Order of two Bloch levels at k = (1/2, 1/2, 0) in a base-centred monoclinic lattice with space group C2/c

A particle in the infinite continuum has H = −∇² + V, with

V = 2.5 C₁ − C₂
C₁ = sin(x − z) sin y
C₂ = sin 2y sin z

The coordinates are the phases bᵢ·r of the conventional cell's reciprocal basis, so ∇² = ∂x² + 0.5∂x∂z + 1.25∂y² + 1.5∂z², with energies in units of ħ²b₁²/2m. Reciprocal vectors G = (h, j, l) have integer entries with h + j even, and |G|² = h² + 0.5hl + 1.25j² + 1.5l².

At Bloch vector k = (1/2, 1/2, 0), sector A is even under (x, y, z) → (−x, −y, −z). Sector B is odd under (−x, −y, −z). Bound their lowest levels, E_A and E_B, and Δ = E_B − E_A.

Bounds are rounded outwards (lower ones down, upper ones up). Percentages, and bounds on Δ for this V, come from the printed numbers.

Term by term V ≥ −(2.5×1 + 1×1) = −3.5, and subdividing the cell proves V ≥ v = −3.04.

Sector A has symmetrized waves of kinetic energy 0.5625, 1.8125, 2.3125, …, of which 14 are needed.

function | kinetic energy t | mean square
f₁ = cos(x/2 + y/2) | 0.5625 | 1/2
f₂ = cos(x/2 + y/2 − z) | 1.8125 | 1/2
f₃ = cos(x/2 − 3y/2) | 3.0625 | 1/2
f₄ = cos(3x/2 − y/2 − z) | 3.3125 | 1/2
f₅ = cos(x/2 − 3y/2 − z) | 4.3125 | 1/2
f₆ = cos(x/2 − 3y/2 + z) | 4.8125 | 1/2
f₇ = cos(3x/2 + 3y/2 − z) | 5.8125 | 1/2
f₈ = cos(3x/2 − y/2 − 2z) | 7.0625 | 1/2
f₉ = cos(x/2 + 5y/2) | 8.0625 | 1/2
f₁₀ = cos(x/2 − 3y/2 − 2z) | 8.5625 | 1/2
f₁₁ = cos(x/2 + 5y/2 − z) | 9.3125 | 1/2
f₁₂ = cos(3x/2 + 3y/2 − 2z) | 9.5625 | 1/2
f₁₃ = cos(x/2 + 5y/2 + z) | 9.8125 | 1/2
f₁₄ = cos(x/2 + 5y/2 − 2z) | 13.5625 | 1/2

C₁f₁ = −(1/4) f₂ + (1/4) f₄ + (1/4) f₅ − (1/4) f₇
C₂f₁ = −(1/4) f₅ + (1/4) f₆ + (1/4) f₁₁ − (1/4) f₁₃
Vf₁ = −0.625 f₂ + 0.625 f₄ + 0.875 f₅ − 0.25 f₆ − 0.625 f₇ − 0.25 f₁₁ + 0.25 f₁₃
C₁f₂ = −(1/4) f₁ + (1/4) f₃ + (1/4) f₈ − (1/4) f₁₂
C₂f₂ = (1/4) f₃ − (1/4) f₉ − (1/4) f₁₀ + (1/4) f₁₄
Vf₂ = −0.625 f₁ + 0.375 f₃ + 0.625 f₈ + 0.25 f₉ + 0.25 f₁₀ − 0.625 f₁₂ − 0.25 f₁₄

So f₁ has energy θ = 0.5625, and squared couplings (after normalization) w₂ = 0.625² = 0.390625, w₄ = 0.625² = 0.390625, w₅ = 0.875² = 0.765625, w₆ = 0.25² = 0.0625, w₇ = 0.625² = 0.390625, w₁₁ = 0.25² = 0.0625 and w₁₃ = 0.25² = 0.0625. Orthogonal to f₁ and f₂, H ≥ t + v ≥ 2.3125 − 3.04 = −0.7275. So E = −0.73 is a lower bound if the Schur complement of H − E on f₁ and f₂ is nonnegative. Each other function lowers that by at most the product of its couplings over t + v − E, which leaves 1/2 × [[a, b], [b, c]], with
a = 1.2925 − 0.390625/1.0025 − 0.765625/2.0025 − 0.0625/2.5025 − 0.390625/3.5025 − 0.0625/7.0025 − 0.0625/7.5025 ≥ 0.366
c = 2.5425 − 0.140625/0.7525 − 0.390625/4.7525 − 0.0625/5.7525 − 0.0625/6.2525 − 0.390625/7.2525 − 0.0625/11.2525 ≥ 2.193
b = −0.625
As a > 0 and ac ≥ b², E_A ≥ −0.73. From above, f₁ + u f₂ has energy (0.5625 − 1.25 u + 1.8125 u²)/(1 + u²), and u = 0.41 gives E_A ≤ 0.31.

Sector B starts at t = 0.5625, 1.8125, 2.3125, …, of which 14 are needed.

function | t | mean square
g₁ = sin(x/2 + y/2) | 0.5625 | 1/2
g₂ = sin(x/2 + y/2 − z) | 1.8125 | 1/2
g₃ = sin(x/2 − 3y/2) | 3.0625 | 1/2
g₄ = sin(3x/2 − y/2 − z) | 3.3125 | 1/2
g₅ = sin(x/2 − 3y/2 − z) | 4.3125 | 1/2
g₆ = sin(x/2 − 3y/2 + z) | 4.8125 | 1/2
g₇ = sin(3x/2 + 3y/2 − z) | 5.8125 | 1/2
g₈ = sin(3x/2 − y/2 − 2z) | 7.0625 | 1/2
g₉ = sin(x/2 + 5y/2) | 8.0625 | 1/2
g₁₀ = sin(x/2 − 3y/2 − 2z) | 8.5625 | 1/2
g₁₁ = sin(x/2 + 5y/2 − z) | 9.3125 | 1/2
g₁₂ = sin(3x/2 + 3y/2 − 2z) | 9.5625 | 1/2
g₁₃ = sin(x/2 + 5y/2 + z) | 9.8125 | 1/2
g₁₄ = sin(x/2 + 5y/2 − 2z) | 13.5625 | 1/2

C₁g₁ = (1/4) g₂ + (1/4) g₄ − (1/4) g₅ − (1/4) g₇
C₂g₁ = −(1/4) g₅ + (1/4) g₆ + (1/4) g₁₁ − (1/4) g₁₃
Vg₁ = 0.625 g₂ + 0.625 g₄ − 0.375 g₅ − 0.25 g₆ − 0.625 g₇ − 0.25 g₁₁ + 0.25 g₁₃
C₁g₂ = (1/4) g₁ − (1/4) g₃ + (1/4) g₈ − (1/4) g₁₂
C₂g₂ = (1/4) g₃ − (1/4) g₉ − (1/4) g₁₀ + (1/4) g₁₄
Vg₂ = 0.625 g₁ − 0.875 g₃ + 0.625 g₈ + 0.25 g₉ + 0.25 g₁₀ − 0.625 g₁₂ − 0.25 g₁₄

Here θ = 0.5625, and w₂ = 0.625² = 0.390625, w₄ = 0.625² = 0.390625, w₅ = 0.375² = 0.140625, w₆ = 0.25² = 0.0625, w₇ = 0.625² = 0.390625, w₁₁ = 0.25² = 0.0625 and w₁₃ = 0.25² = 0.0625. Keeping g₁ and g₂, with E = −0.73 below 2.3125 − 3.04:
a = 1.2925 − 0.390625/1.0025 − 0.140625/2.0025 − 0.0625/2.5025 − 0.390625/3.5025 − 0.0625/7.0025 − 0.0625/7.5025 ≥ 0.678
c = 2.5425 − 0.765625/0.7525 − 0.390625/4.7525 − 0.0625/5.7525 − 0.0625/6.2525 − 0.390625/7.2525 − 0.0625/11.2525 ≥ 1.362
b = 0.625
As a > 0 and ac ≥ b², E_B ≥ −0.73. From above, g₁ + u g₂ has energy (0.5625 + 1.25 u + 1.8125 u²)/(1 + u²), and u = −0.41 gives E_B ≤ 0.31.

So far −1.04 ≤ Δ ≤ 1.04, which leaves the order open. Now let P project on a sector's n functions of least kinetic energy, listed above or not. Ritz's upper bound ignores the rest. Schur's lower bound keeps the couplings to them, but lowers V to −3.04 among them. Aronszajn's lowers W = V + 3.04 ≥ 0 to WP(PWP)⁻¹PW, and also bounds the second level, which Temple's inequality needs.

sector | n | Ritz (upper) | Schur | Aronszajn | Temple | (upper − best lower)/splitting | time
A | 1 | 0.57 | −1.50 | −1.32 | no bound | 2503% | 4 ms
A | 3 | 0.31 | −0.64 | −0.49 | no bound | 1059% | 5 ms
A | 7 | 0.03 | −0.18 | −0.16 | −0.61 | 252% | 5 ms
A | 16 | −0.059 | −0.104 | −0.100 | −0.260 | 54% | 5 ms
A | 36 | −0.0853 | −0.0905 | −0.0903 | −0.1272 | 6.6% | 9 ms
A | 82 | −0.089541 | −0.089585 | −0.089584 | −0.090228 | 0.057% | 22 ms
A | 182 | −0.0895789 | −0.0895803 | −0.0895803 | −0.0896099 | 0.0019% | 77 ms
B | 1 | 0.57 | −1.47 | −1.32 | no bound | 2503% | 5 ms
B | 3 | 0.31 | −0.66 | −0.49 | no bound | 1059% | 5 ms
B | 7 | 0.10 | −0.11 | −0.09 | −0.66 | 252% | 4 ms
B | 16 | 0.024 | −0.028 | −0.024 | −0.242 | 64% | 6 ms
B | 36 | −0.0116 | −0.0147 | −0.0146 | −0.0391 | 4.0% | 9 ms
B | 82 | −0.013994 | −0.014077 | −0.014074 | −0.015356 | 0.11% | 20 ms
B | 182 | −0.01406630 | −0.01406697 | −0.01406696 | −0.01408448 | 0.00087% | 76 ms

Hence 0.07551194 ≤ Δ ≤ 0.07551400, and A is lower. Among all the levels at this k (uncertified), E_A is band 1 and E_B is band 2.

First-order perturbation theory gives Δ = 0, missing the splitting. Second order gives 0.5625 − 0.390625/1.25 − 0.390625/2.75 − 0.765625/3.75 − 0.0625/4.25 − 0.390625/5.25 − 0.0625/8.75 − 0.0625/9.25 ≈ −0.19922 for A, which is provably too low, by about 145% of |Δ|. For B it gives 0.5625 − 0.390625/1.25 − 0.390625/2.75 − 0.140625/3.75 − 0.0625/4.25 − 0.390625/5.25 − 0.0625/8.75 − 0.0625/9.25 ≈ −0.03256, which is provably too low, by about 24% of |Δ|.

With λV in place of V, the two unrounded second-order sums predict Δ ≈ 0.1667 λ².

λ | predicted | certified Δ
−1 | 0.167 | [0.0755, 0.0756]
0.25 | 0.0104 | [0.00980, 0.00981]
0.5 | 0.0417 | [0.0330, 0.0331]
1 | 0.167 | [0.0755, 0.0756]
2 | 0.667 | [0.0777, 0.0778]
4 | 2.67 | [0.0301, 0.0304]